Weighted clusters for the mixed-spin (1, 1/2) XY model on a bond-depleted checkerboard lattice, J = (0.4, −1, 1, 0.5), Δ = 0

Spins 1 (A and B sites) and 1/2 (C sites) sit on an infinite checkerboard lattice with 1/3 of its bonds removed. Its 2D cell has four sites (A1, A2, B, C), and B(1,0) is B shifted by (1,0) cells. Each cell's eight bonds form four symmetry classes:
class 1, J₁ = 0.4: A1–B, A2–B (making three-site paths)
class 2, J₂ = −1: A1–B(1,0), A2–B(1,0) (making three-site paths)
class 3, J₃ = 1: A1–C, A2–C(0,1) (making three-site paths)
class 4, J₄ = 0.5: A1–A1(1,0), A2–A2(1,0) (making chains)
H = Σ J (SˣᵢSˣⱼ + SʸᵢSʸⱼ + Δ SᶻᵢSᶻⱼ) counts each bond once, with Δ = 0 and ħ = 1. Bound the ground-state energy per site, e.

Bounds are rounded outwards (lower ones down, upper ones up), and the levels in the term-by-term sum down. Unless stated otherwise, gaps and percentages come from the printed numbers.

Let t₁, t₂, t₃, t₄ be the means of ⟨SˣSˣ + SʸSʸ⟩ over each class and z₁, z₂, z₃, z₄ those of ⟨SᶻSᶻ⟩ over each class. Then e = 0.2 t₁ − 0.5 t₂ + 0.5 t₃ + 0.25 t₄. One bond splits by its total Sᶻ, with levels ±√0.32, 0, −0.4, 0.4, 0 in class 1; ±√2, 0, 1, −1, 0 in class 2; ±√0.5, 0 in class 3; ±√0.5, 0, −0.5, 0.5, 0 in class 4. Term by term, e ≥ −(1/2) × 0.5657 − (1/2) × 1.4143 − 0.7072 = −1.6972.

Any state bounds e from above. These repeat a unit along the given cell vectors, perhaps with commuting or disjoint gates on top, so that interval arithmetic can evaluate them on the infinite lattice.
optimized unit | repeated by | e ≤
eight unentangled spins | (2,0) (0,1) | −1.2 + 10⁻⁶
eight spins with 16 commuting gates exp(−iθSᶻSᶻ), one a bond, in local axes | (2,0) (0,1) | −1.2541
two 8-site clusters | (2,0) (0,2) | −1.2455
two 8-site clusters joined by four 3-site gates | (2,0) (0,2) | −1.2591

For Anderson's cluster bound, spread one cell's total couplings, 0.8 for t₁, −2 for t₂, 2 for t₃, 1 for t₄, 0 for z₁, 0 for z₂, 0 for z₃ and 0 for z₄, over the matching terms in a cluster, to make an operator W. Averaged over its symmetry copies, ⟨W⟩ = 4e in the ground state, so e ≥ λ/4 for its lowest eigenvalue λ. The weights can be tuned, and other terms added with weights that cancel over equivalent places, since neither changes that average. These are five of 38 clusters tried with tuned weights, each the best trade-off of bound and simplicity in its size range, except IV, picked as a weaker contrast:
I, A1 with four of its five neighbours: A1, B, A1(−1,0), B(1,0), C
II, A1 with four of its five neighbours and one further site: A1, B, A1(−1,0), B(1,0), C, A2
III, A1 with its five neighbours and two further sites: A1, B, A1(−1,0), B(1,0), A1(1,0), C, A2, A2(1,0)
IV, B with its four neighbours and four further sites: B, A1(−1,0), A2(−1,0), A1, A2, C(−1,0), C(−1,1), C, C(0,1)
V, B with its four neighbours and five further sites: B, A1(−1,0), A2(−1,0), B(−1,0), A1, A2, A1(−2,0), A2(−2,0), C(−1,0), C(−1,1)

The table has certified lower bounds on e, with the number of free weights in brackets. The gap is from a row's best bound to the best trial state's energy, relative to that energy's magnitude, 1.2591.
cluster | sites | bonds by class | equal weights | tuned weights | added one- and two-site terms | added three-site terms | gap | seconds
I | 5 | 1+2+1+1 | −1.3677 | −1.3593 (2) | −1.3585 (5) | none free | 7.9% | 0.2
II | 6 | 2+3+1+1 | −1.3624 | −1.3404 (6) | −1.3394 (12) | −1.3394 (23) | 6.4% | 0.5
III | 8 | 4+3+1+3 | −1.3505 | −1.3150 (14) | −1.3100 (38) | −1.3100 (128) | 4.0% | 40
IV | 9 | 2+2+4+2 | −1.3358 | −1.3337 (2) | −1.3311 (10) | −1.3311 (16) | 5.7% | 2
V | 10 | 4+4+2+4 | −1.3248 | −1.3083 (6) | −1.3054 (21) | not run | 3.7% | 26
On V, tuned weights close 25% of the gap from −1.3248 and added one- and two-site terms 4.4%. The 8 sites of III beat the 9 of IV by 0.0211.

Number the sites of V from 1 to 10. Each row's terms share its weight evenly.
for | terms | equal weight | mean in a ground state of that W | tuned weight
t₁ | 1–5, 1–6 | 0.4 | −1.088 | −0.16
t₁ | 2–4, 3–4 | 0.4 | −0.952 | 0.96
t₂ | 1–2, 1–3 | −1 | 1.048 | −2.08
t₂ | 4–7, 4–8 | −1 | 1.145 | 0.08
t₃ | 2–9, 3–10 | 2 | −0.626 | 2
t₄ | 2–5, 3–6 | 0.5 | −1.062 | 0.32
t₄ | 2–7, 3–8 | 0.5 | −1.013 | 0.68
z₁ | 1–5, 1–6 | 0 | −0.098 | 0.52
z₁ | 2–4, 3–4 | 0 | −0.038 | −0.52
z₂ | 1–2, 1–3 | 0 | −0.100 | −0.4
z₂ | 4–7, 4–8 | 0 | −0.170 | 0.4
z₃ | 2–9, 3–10 | 0 | −0.142 | 0
z₄ | 2–5, 3–6 | 0 | −0.090 | 0.22
z₄ | 2–7, 3–8 | 0 | −0.072 | −0.22
Equal weights let t₂ be 1.048 on 1–2 but 1.145 on the equivalent 4–7. Tuning gives these two terms the weights −1.0 and 0.040, and both means become 1.094 in a mixture of the tuned W's lowest states. For total Sᶻ = 0, 1, 2, 3, 4, W's lowest levels are −5.2329, −5.2320, −5.2005, −5.0920, −4.8510, and no other sector goes below the least of them. With these rounded weights, interval Cholesky factorization proves W ≥ −5.2330, so e ≥ −1.3083.

That optimum still tells apart operators that the lattice makes equivalent. Added terms equalize the sets (a), (b) and (c) in turn, each the best of up to four tried, using six of the 15 further free weights.
set | added terms | mean just before its turn | weight
(a) | SˣSˣ + SʸSʸ on 2–3 | 0.973 | −0.41
(a) | SˣSˣ + SʸSʸ on 5–6 | 1.062 | 0.09
(a) | SˣSˣ + SʸSʸ on 7–8 | 0.990 | 0.32
(b) | (Sᶻ₂)², (Sᶻ₃)² | 0.490 | 0.24
(b) | (Sᶻ₅)², (Sᶻ₆)² | 0.417 | −0.12
(b) | (Sᶻ₇)², (Sᶻ₈)² | 0.474 | −0.12
(c) | Sᶻ₂Sᶻ₃ | −0.029 | −0.21
(c) | Sᶻ₅Sᶻ₆ | −0.027 | 0
(c) | Sᶻ₇Sᶻ₈ | 0.008 | 0.21
The 14 earlier weights are now −0.01, 0.81, −1.11, −0.89, 2, 0.42, 0.58, 0.05, −0.05, 0.18, −0.18, 0, 0.04, −0.04. With this rounding, W ≥ −5.2217, so e ≥ −1.3055, a gain of 0.0028. With unrounded weights, the three steps bring 16%, 42% and 42% of the gain. The table's −1.3054 comes from a separate certificate, with all 21 free weights tuned to seven decimals.

The best lower bound is the table's entry for V with added one- and two-site terms, whose certificate isn't printed. So −1.3054 ≤ e ≤ −1.2591, which is 0.0591 to 0.1054 below the unentangled state's −1.2. Quantum Monte Carlo on 880 sites at temperature 1/20 gives an uncertified −1.2681 ± 0.0004, 81% of the way from the lower bound to the upper.
uncertified mean | optimum of cluster V | best trial state | difference × coefficient in e
t₁ | −1.0214 | −0.9808 | 0.0081
t₂ | 1.0894 | 1.0842 | 0.0026
t₃ | −0.5936 | −0.5412 | 0.0262
t₄ | −1.0381 | −1.0011 | 0.0093
z₁ | −0.0596 | −0.0259 | 0.0000
z₂ | −0.1196 | −0.1123 | 0.0000
z₃ | −0.1018 | −0.0631 | 0.0000
z₄ | −0.0660 | −0.0523 | 0.0000
The last column adds up to 0.0462, which differs from cluster V's gap of 0.0463 owing to rounding.

Retuning cluster III, without added terms, at other values of Δ gives these bounds, beside some of its uncertified means:
Δ | e ≥ | z₁ | z₂ | z₃ | z₄
−0.6 | −1.3226 | −0.03 | −0.19 | −0.07 | −0.07
−0.4 | −1.3164 | −0.04 | −0.17 | −0.08 | −0.06
−0.2 | −1.3138 | −0.05 | −0.15 | −0.09 | −0.07
0.2 | −1.3203 | −0.07 | −0.11 | −0.12 | −0.07
0.4 | −1.3305 | −0.09 | −0.08 | −0.14 | −0.08
0.8 | −1.3732 | −0.14 | 0.03 | −0.18 | −0.14
Used as a trial state at another Δ, the original ground state has energy e + (0.2 z₁ − 0.5 z₂ + 0.5 z₃ + 0.25 z₄)(Δ), which can't be below that row's bound. Since e ≤ −1.2591, Δ = 0.8 gives 0.2 z₁ − 0.5 z₂ + 0.5 z₃ + 0.25 z₄ ≥ (−1.3732 + 1.2591)/0.8 ≥ −0.143 and Δ = −0.6 gives 0.2 z₁ − 0.5 z₂ + 0.5 z₃ + 0.25 z₄ ≤ (−1.3226 + 1.2591)/(−0.6) ≤ 0.106.